A one-dimensional cluster ABC with contact forces

The real line holds one particle A of mass 1, one particle B of mass 4 and one particle C of mass 2. H = Σpᵢ²/2mᵢ + Σgᵢⱼδ(xᵢ − xⱼ) over three pairs (ħ = 1), where g(AB) = 0, g(AC) = −1 and g(BC) = −4. Is ABC stable, and where is the bottom E of its spectrum?

Decimal bounds, including those on the margin of stability, are rounded outwards (lower ones down, upper ones up). Percentages come from the printed bounds.

A pair of reduced mass μ has the cusp exp(−κ|x|), with κ = −μg: κ(AB) = 0 × 4/5 = 0, κ(AC) = 1 × 2/3 = 2/3 and κ(BC) = 4 × 4/3 = 16/3. So AC is bound at −½ × 2/3 × 1 = −1/3 and BC is bound at −½ × 16/3 × 4 = −32/3.

Hall–Post: the internal kinetic energy is the sum of the pairs' relative ones with weights (mᵢ + mⱼ)/7, and each weight divides that pair's energy. That gives E ≥ −(1/3)/(3/7) − (32/3)/(6/7) = −119/9 ≥ −13.2223.

Barta: E is at least the least Hψ/ψ of any positive ψ. The product ψ of the three cusps cancels every δ, and decays in each gap at the rate a = Σκ of the pairs spanning it. With vᵢ = −∂ᵢ ln ψ/mᵢ, the three orderings up to reflection have
ordering | a | v | Hψ/ψ = −Σ½mv² | probability
ABC | 2/3, 6 | −2/3, −4/3, 3 | −2/9 − 32/9 − 9 = −115/9 | 4/9
ACB | 2/3, 16/3 | −2/3, −7/3, 4/3 | −2/9 − 49/9 − 32/9 = −83/9 | 1/2
BAC | 16/3, 6 | −4/3, −2/3, 3 | −32/9 − 2/9 − 9 = −115/9 | 1/18
The least value, in ABC and BAC, proves E ≥ −115/9 ≥ −12.7778. The probabilities go as 1/Πa, and averaging gives E ≤ −11.

The v need not be a gradient. Squaring ∂ᵢ + mᵢvᵢ proves E ≥ −max Σ½mv² whenever the separation speeds of two neighbours, before and after their exchange, add up to at least −2g: 0 for AB, 2 for AC and 8 for BC. The optimum rounds to this, with v reversed and negated in mirror images.
ordering | v | Σ½mv²
ABC | −0.76, −1.21, 2.81 | 11.1131
ACB | −0.93, −2.5, 1.48 | 11.06325
BAC | −1.21, −0.76, 2.81 | 11.1131
In ABC, for instance, AB has −0.45 + 0.45 = 0 with BAC and BC has 4.02 + 3.98 = 8 with ACB. Hence E ≥ −11.1131.

For an upper bound, let the rate in a gap depend freely on the two groups that it separates: a = 0.8 for A–BC, 5.7 for B–AC and 5.7 for C–AB.
ordering | probability | v | Σ½mv² | contacts Σga
ABC | 0.4672 | −0.8, −1.225, 2.85 | 11.44 | −22.8
ACB | 0.4672 | −0.8, −2.45, 1.425 | 10.38 | −0.8 − 22.8 = −23.6
BAC | 0.0656 | −1.425, 0, 2.85 | 12.18 | −5.7
The unrounded entries give E ≤ −11.0554, and sums of 3, 8 and 24 such functions give −11.0638, −11.0700 and −11.0709 (0.58 s).

Against E ≤ −11.0709, relative gaps are 19% for Hall–Post, 15% for Barta and 0.18% for the unrounded v, whose bound is −11.0907 (9 ms). Uncertified, the optimum's multipliers (and the trial state) give probability 0.476 (0.471) to ABC, 0.449 (0.461) to ACB and 0.075 (0.068) to BAC, while ⟨δ⟩ is 0.73 (0.74) for AB, 0.84 (0.79) for AC and 5.34 (5.34) for BC.

Thresholds are −32/3 for A + BC, −1/3 for B + AC and 0 for C + AB. So ABC is stable, by at least 0.4042 and at most 0.4241, against A + BC.